Exactly solvable pieces for the spin-1/2 Heisenberg model on a six-coordinated tetragonal net, J = (1, 1/4, 1)

Spins 1/2 sit on an infinite six-coordinated tetragonal net. Its 3D cell has four sites (A1 to A4), and A4(0,−1,1) is A4 shifted by (0,−1,1) cells. Each cell's twelve bonds form three symmetry classes:
class 1, J₁ = 1: A1–A3, A1–A4(0,−1,1), A2–A3(−1,0,0), A2–A4(−1,−1,0) (making chains)
class 2, J₂ = 1/4: A1–A2, A1–A2(0,0,1), A3–A4, A3–A4(0,0,1) (making chains)
class 3, J₃ = 1: A1–A2(0,1,0), A1–A2(0,1,1), A3–A4(1,0,0), A3–A4(1,0,1) (making chains)
H = Σ J Sᵢ·Sⱼ counts each bond once, with ħ = 1. Bound the ground-state energy per site, e.

Decimal bounds are rounded outwards (lower ones down, upper ones up). Gaps and percentages come from the printed numbers.

Let cₖ be the mean of ⟨S·S⟩ over class k. The classes have 1, 1 and 1 bonds per site, so e = c₁ + (1/4)c₂ + c₃. An operator inequality on a small piece, averaged over its symmetry copies, constrains c₁, c₂ and c₃ in any state. Minimizing e under such constraints gives a lower bound. A piece's sites are numbered as listed, and a sum of spins shares its letter with its quantum number.

Single bonds allow −3/4 ≤ c₁, c₂, c₃ ≤ 1/4, so e ≥ −27/16, with the optimum c = (−3/4, −3/4, −3/4).

Stars.
(a) On the four-arm star {A1, A3, A2(0,1,0), A2(0,1,1), A4(0,−1,1)}, K = S₂+S₃+S₄+S₅ and T = S₁+K give S₁·K = (1/2)T(T+1) − (1/2)K(K+1) − 3/8, with minimum −3/2 at (K, T) = (2, 3/2) (next −1 at (1, 1/2), then 0 at (0, 1/2)). Its bonds 1–2, 1–5 (class 1) and 1–3, 1–4 (class 3) give 2c₁ + 2c₃ ≥ −3/2, which the last optimum's −3 violates.
(b) On the six-arm star {A1, A2, A3, A2(0,1,0), A2(0,0,1), A2(0,1,1), A4(0,−1,1)}, K = S₂+…+S₇ and T = S₁+K give S₁·K = (1/2)T(T+1) − (1/2)K(K+1) − 3/8, with minimum −2 at (K, T) = (3, 5/2) (next −3/2 at (2, 3/2), then −1 at (1, 1/2)). Its bonds 1–3, 1–7 (class 1), 1–2, 1–5 (class 2) and 1–4, 1–6 (class 3) give 2c₁ + 2c₂ + 2c₃ ≥ −2, which the last optimum's −9/2 violates.
By (a) and (b), e = (3/8)(2c₁ + 2c₃) + (1/8)(2c₁ + 2c₂ + 2c₃) ≥ −9/16 − 1/4 = −13/16, now at c = (−1/4, −1/4, −1/2).

Complete multipartite pieces.
(c) On the square {A1, A1(0,1,0), A2(0,1,0), A2(0,1,1)} (opposite corners first), K = S₁+S₂, L = S₃+S₄ and T = K+L give K·L = (1/2)T(T+1) − (1/2)L(L+1) − (1/2)K(K+1), with minimum −2 at (K, L, T) = (1, 1, 0) (next −1 at (1, 1, 1)). Its bonds 2–3, 2–4 (class 2) and 1–3, 1–4 (class 3) give 2c₂ + 2c₃ ≥ −2, which the last optimum's −3/2 satisfies.
They gain nothing, as c = (−1/4, −1/4, −1/2) still satisfies the one inequality kept for these pieces.

Trial states give upper bounds.
Put A3 down and A1, A2 and A4 up, reversing with each step along the second axis. Then 4 of 4, 2 of 4 and 4 of 4 bonds are antiparallel, so c = (−1/4, 0, −1/4) and e ≤ −1/2 = −0.5.
On each antiparallel bond of class 1 or 3, with i up and j down, now apply exp(−2iθ SˣᵢSʸⱼ), and write s = sin θ, u = cos θ. These gates commute, and a partner of spin S shortens a site's mean spin by u^(2S). Summing 2S over a site's partners gives m = 4. With g = uᵐ⁻¹, a gated bond's ⟨S·S⟩ is multiplied by gᵢgⱼ + s(gᵢ + gⱼ), and any other's by u^(2S) for each partner that its ends don't share:
  c₁ = −(1/4)u⁶ − (1/2)su³
  c₂ = 0
  c₃ = −(1/4)u⁶ − (1/2)su³
At s = 0.27, c ≈ (−0.3197, 0, −0.3197) and e ≤ −0.6394.

Each row keeps the pieces above it, except in the last column. Gaps run from the exact fractions above to the −0.6394 of the gated state, relative to its magnitude.
pieces added | inequalities kept for these pieces (the strongest for each left side) | e ≥ | gap | e ≥ from these and single bonds
single bonds | 6 | −1.6875 | 164% | −1.6875
stars | 16 | −0.8125 | 27% | −0.8125
complete multipartite pieces | 1 | −0.8125 | 27% | −1.5625
The last column also rests on:
  for complete multipartite pieces, e = c₁ + (3/4)c₃ + (1/8)(2c₂ + 2c₃) ≥ −3/4 − 9/16 − 1/4 = −25/16
Of the inequalities kept in all rows together, 14 aren't printed above, as no bound in the table needs them.

So −0.8125 ≤ e ≤ −0.6394. The gated state leaves slack 0.2212 in (a) and 0.7212 in (b). Multiplied by 3/8 and 1/8, that is 48% and 52% of the gap of 0.1731. With e ≤ −0.6394, the inequalities above force c₁ ≤ 0.174; c₂ ≥ −0.481; c₃ ≤ 0.231.

Varying J₂ alone also uses:
  2c₁ + 2c₂ ≥ −3/2, from equal weights on the four-arm star {A1, A2, A3, A2(0,0,1), A4(0,−1,1)}
  2c₂ + 2c₃ ≥ −3/2, from equal weights on the four-arm star {A1, A2, A2(0,1,0), A2(0,0,1), A2(0,1,1)}
The bound is then a broken line:
J₂ | optimal c | e ≥
0 to 1 | (−1/2, −1/4, −1/4) | −3/4 − (1/4)J₂
1 to 2 | (−1/4, −1/2, −1/4) | −1/2 − (1/2)J₂